Sturmian bounds for H₅⁴⁺ as a piece of the face-centred cubic lattice

Nuclei 1–5, each of charge 1, are fixed at (0,0,1), (1,0,0), (2,0,1), (2,2,1) and (3,1,1), in units of 1.5/√2. An electron in ℝ³, at distances r₁, …, r₅ from them, has H = −½Δ − 1/r₁ − … − 1/r₅ in atomic units. We enclose its ground energy E.

Bounds are rounded outwards (lower ones down, upper ones up), and the ratios Mv/v up for E's lower bound and down for its upper one. Gaps and percentages of −E come from the printed bounds.

The point group is C₁, and no two sites are equivalent. The table gives the distances Rᵢⱼ, the potential of the other charges Zⱼ, and ⟨H⟩ (rounded up) in each nucleus's own 1s orbital. Distances, overlaps and matrices are shown rounded, but used unrounded.
site | to 1 | to 2 | to 3 | to 4 | to 5 | Σ Zⱼ/Rᵢⱼ | 1s energy
1 | 0 | 1.5 | 2.12 | 3 | 3.35 | 1.77 | −2.16
2 | 1.5 | 0 | 1.5 | 2.60 | 2.60 | 2.10 | −2.42
3 | 2.12 | 1.5 | 0 | 2.12 | 1.5 | 2.28 | −2.56
4 | 3 | 2.60 | 2.12 | 0 | 1.5 | 1.86 | −2.24
5 | 3.35 | 2.60 | 1.5 | 1.5 | 0 | 2.02 | −2.34
Site 3 gives E ≤ −2.56, and merging all 5 units of charge gives E ≥ −12.5.

In the inner product of −½Δ + k²/2, k/rᵢ = Σₙ Pᵢₙ/n, where Pᵢₙ projects on the n² Sturmians of shell n about site i (hydrogen orbitals, all with exponent k). So H ≥ −k²/2 exactly when K = Σ ZᵢPᵢₙ/n is at most k (Birman–Schwinger). Past shell N, replacing 1/n by 1/(N+1) raises K and gives a lower bound on E, while replacing it by 0 gives an upper bound. As Σₙ Pᵢₙ = 1, either leaves a finite matrix.

For N = 1, K ≤ 2.5 + ½Σ ZᵢPᵢ₁, and that sum's nonzero eigenvalues are those of Mᵢⱼ = S(Rᵢⱼ)Zⱼ, with the overlap S(R) = (1+kR)e^(−kR). For a positive v, the top one lies between the least and greatest (Mv)ᵢ/vᵢ (Collatz–Wielandt). At k = 3.1, S(1.5) = 0.054, S(2.12) = 0.011, S(2.60) = 0.0029, S(3) = 0.00094 and the rest are under 0.0005. Here are M and a v:
M | 1 | 2 | 3 | 4 | 5 | v | Mv/v
1 | 1 | 0.054 | 0.011 | 0.001 | <0.001 | 1 | 1.066
2 | 0.054 | 1 | 0.054 | 0.003 | 0.003 | 1 | 1.114
3 | 0.011 | 0.054 | 1 | 0.011 | 0.054 | 1 | 1.130
4 | 0.001 | 0.003 | 0.011 | 1 | 0.054 | 1 | 1.069
5 | <0.001 | 0.003 | 0.054 | 0.054 | 1 | 1 | 1.112
So K ≤ 2.5 + 1.130/2 ≤ 3.1, and E ≥ −4.805.
For the upper bound, K ≥ Σ ZᵢPᵢ₁. At k = 1.65, S(1.5) = 0.292, S(2.12) = 0.136, S(2.60) = 0.073, S(3) = 0.042 and S(3.35) = 0.026. Here are M and a v:
M | 1 | 2 | 3 | 4 | 5 | v | Mv/v
1 | 1 | 0.292 | 0.136 | 0.042 | 0.026 | 7 | 1.664
2 | 0.292 | 1 | 0.292 | 0.073 | 0.073 | 9 | 1.714
3 | 0.136 | 0.292 | 1 | 0.136 | 0.292 | 11 | 1.651
4 | 0.042 | 0.073 | 0.136 | 1 | 0.292 | 7 | 1.725
5 | 0.026 | 0.073 | 0.292 | 0.292 | 1 | 9 | 1.677
So K reaches 1.651 ≥ 1.65, and E ≤ −1.36125.

More shells, with k tuned, give these bounds in interval arithmetic.
N | functions | tail 5/(N+1) | lower | upper | gap/(−E) | time
1 | 5 | 5/2 | −4.67 | −1.38 | 114% | 20 ms
2 | 25 | 5/3 | −3.27 | −2.08 | 41% | 10 ms
3 | 70 | 5/4 | −2.99 | −2.58 | 14% | 20 ms
4 | 150 | 1 | −2.94 | −2.80 | 4.8% | 40 ms
6 | 455 | 5/7 | −2.910 | −2.881 | 1.0% | 0.2 s
8 | 1020 | 5/9 | −2.905 | −2.892 | 0.45% | 1.3 s
10 | 1925 | 5/11 | −2.9023 | −2.8957 | 0.23% | 4.1 s
From N = 6 to 10 the gap falls like N^−2.9. The upper bound passes site 3's −2.56 by N = 3. An uncertified Ritz calculation in 251 Gaussians gives −2.8998.

A cut only misprices the weight beyond it. Here, uncertified, are the N = 10 trial state's weights ⟨Pᵢₙ⟩ in percent, the Gaussians' ⟨1/rᵢ⟩ = −∂E/∂Zᵢ, and the same derivative of the N = 2 lower bound.
site | n=1 | 2 | 3 | 4 | 5 | n>5 | ⟨1/rᵢ⟩ | at N=2
1 | 6.9 | 18.6 | 31.3 | 25.4 | 10.4 | 7.4 | 0.551 | 0.826
2 | 22.8 | 32.3 | 26.9 | 11.9 | 3.3 | 2.8 | 0.794 | 1.05
3 | 41.0 | 37.3 | 16.1 | 3.4 | 0.9 | 1.3 | 1.01 | 1.23
4 | 9.7 | 22.4 | 32.9 | 22.9 | 7.2 | 4.9 | 0.606 | 0.863
5 | 17.4 | 29.2 | 29.1 | 15.1 | 5.2 | 4.0 | 0.720 | 1.03
So ⟨−½Δ⟩ ≈ −2.900 + 0.551 + 0.794 + 1.01 + 0.606 + 0.720 ≈ 0.78. Cutting only some sites from 6 shells to 2 drops the lower bound from −2.910 to −3.007 for {1} (3.3% of −E), −2.985 for {4} (2.6%), −2.967 for {5} (2.0%), −2.951 for {2} (1.4%) and −2.924 for {3} (0.48%).

Changing the charge of {4}, at N = 6:
charge | E
0.25 | [−2.513, −2.489]
0.5 | [−2.636, −2.611]
0.75 | [−2.767, −2.740]
1 | [−2.910, −2.881]
1.25 | [−3.077, −3.042]
1.5 | [−3.297, −3.239]
E is concave in it, with slope −⟨1/r₄⟩. So the chords from 1 to 0.25 and 1.25 prove 0.49 ≤ ⟨1/r₄⟩ ≤ 0.784.